The hyperfine ground state of an organic radical with 21 nuclei

A spin 1/2, S₁, has H = Σ A S₁·I (model values, MHz) with 1 × ³¹P (I = 1/2, A = 40), 1 × ¹H (I = 1/2, A = 20), 6 × ²H (I = 1, A = 10), 2 × ¹⁹F (I = 1/2, A = 6), 2 × ¹⁹F (I = 1/2, A = 5) and 9 × ²H (I = 1, A = −2). Bound the lowest energy E₀.

Bounds are rounded outwards (lower ones down, upper ones up), term by term in the sums for δ. Errors come from the printed bounds.

E₀ is at least the sum of the minima of H's parts, and for spins a ≤ b a dot product lies between −a(b+1) and ab. Nucleus by nucleus, E₀ ≥ −40×(1/2)×(1/2 + 1) − 20×(1/2)×(1/2 + 1) − 6×10×(1/2)×(1 + 1) − 2×6×(1/2)×(1/2 + 1) − 2×5×(1/2)×(1/2 + 1) − 9×2×(1/2)×1 = −130.5.

Call the groups' total spins S₂ to S₇. A star of bonds has no sign problem, so by Perron–Frobenius the ground state has each at its largest size, K = 1/2 for S₂, 1/2 for S₃, 6×1 = 6 for S₄, 2×1/2 = 1 for S₅, 2×1/2 = 1 for S₆ and 9×1 = 9 for S₇. Lieb–Mattis gives its total spin, S = |1/2 + 1/2 + 6 + 1 + 1 − 9 − 1/2| = 1/2. The collinear state gives E₀ ≤ −(1/2)×(40×1/2 + 20×1/2 + 10×6 + 6×1 + 5×1 + 2×9) = −59.5, and group by group E₀ ≥ −40×(1/2)×(1/2 + 1) − 20×(1/2)×(1/2 + 1) − 10×(1/2)×(6 + 1) − 6×(1/2)×(1 + 1) − 5×(1/2)×(1 + 1) − 2×(1/2)×9 = −100.

Slice the couplings into nested layers, each with one coupling to a sum of spins S(…):
  20 S₁·S₂ ≥ −20×(1/2)×(1/2 + 1) = −15
  10 S₁·S(2,3) ≥ −10×(1/2)×(1 + 1) = −10
  4 S₁·S(2,3,4) ≥ −4×(1/2)×(7 + 1) = −16
  S₁·S(2,3,4,5) ≥ −1×(1/2)×(8 + 1) = −4.5
  5 S₁·S(2…6) ≥ −5×(1/2)×(9 + 1) = −25
  −2 S₁·S₇ ≥ −2×(1/2)×9 = −9
So E₀ ≥ −79.5.

The negative couplings give at least −9, and the positive ones can be treated better. For spin 1/2 and A > 0 the ground state has every group up and the central spin down, mixed with single flip-flops. Its energy is −ΣAK/2 − δ, where the secular equation reads δ = Σ A²K/(2ΣAK + 2δ − A). Here 2ΣAK = 202 and A²K = 40²×1/2 = 800, 20²×1/2 = 200, 10²×6 = 600, 6²×1 = 36, 5²×1 = 25. The right side falls with δ, so upper and lower bounds alternate, starting from half the largest A:
  δ ≤ 20 gives δ ≥ 800/202 + 200/222 + 600/232 + 36/236 + 25/237 ≥ 3.96 + 0.9 + 2.586 + 0.152 + 0.105 = 7.703
  δ ≥ 7.703 gives δ ≤ 800/177.406 + 200/197.406 + 600/207.406 + 36/211.406 + 25/212.406 ≤ 4.51 + 1.014 + 2.893 + 0.171 + 0.118 = 8.706
  δ ≤ 8.706 gives δ ≥ 800/179.412 + 200/199.412 + 600/209.412 + 36/213.412 + 25/214.412 ≥ 4.459 + 1.0029 + 2.8651 + 0.1686 + 0.1165 = 8.6121
  δ ≥ 8.6121 gives δ ≤ 800/179.2242 + 200/199.2242 + 600/209.2242 + 36/213.2242 + 25/214.2242 ≤ 4.4637 + 1.0039 + 2.8678 + 0.1689 + 0.1168 = 8.6211
So E₀ ≥ −9 − (202/4 + 8.6211) = −68.1211.

From above, couple spins of sizes a and b to c (a ⊗ b → c), step by step. In a coupled state Sᵢ acts as gᵢS(X) (projection theorem), with g = 1 at first. Joining X to Y adds the energy G times the product S(X)·S(Y), where G = Σ A gᵢgⱼ over the bonds between them:
  Align S(2…6) to 9: g = 1/18 for spin 1/2, 1/9 for spin 1 and 2/3 for spin 6.
  S₁ with S(2…6), 1/2 ⊗ 9 → 17/2: product (80.75 − 0.75 − 90)/2 = −5, G = 40×(1/18) + 20×(1/18) + 10×(2/3) + 6×(1/9) + 5×(1/9) = 101/9, energy −505/9; g scales by (0.75 − 5)/80.75 = −1/19 and 20/19.
  S(1…6) with S₇, 17/2 ⊗ 9 → 1/2: product (0.75 − 80.75 − 90)/2 = −85, G = −2×(−1/19) = 2/19, energy −170/19.
So E₀ ≤ −505/9 − 170/19 < −65.058, with S = 1/2.

Diagonalizing 935 states certifies −67.575 ≤ E₀ ≤ −67.574 MHz. Measured from the upper end, and relative to the 8.074 that it gains below the collinear state, the errors are 779% for nuclei, 402% for groups, 148% for layers, 6.8% for δ and 31% for the coupled state. At total Sᶻ = 1/2, ⟨Sᶻ⟩ ≈ 0.147 for S₁, −0.156 for S₂, −0.164 for S₃, −1.994 for S₄, −0.333 for S₅, −0.333 for S₆ and 3.333 for S₇.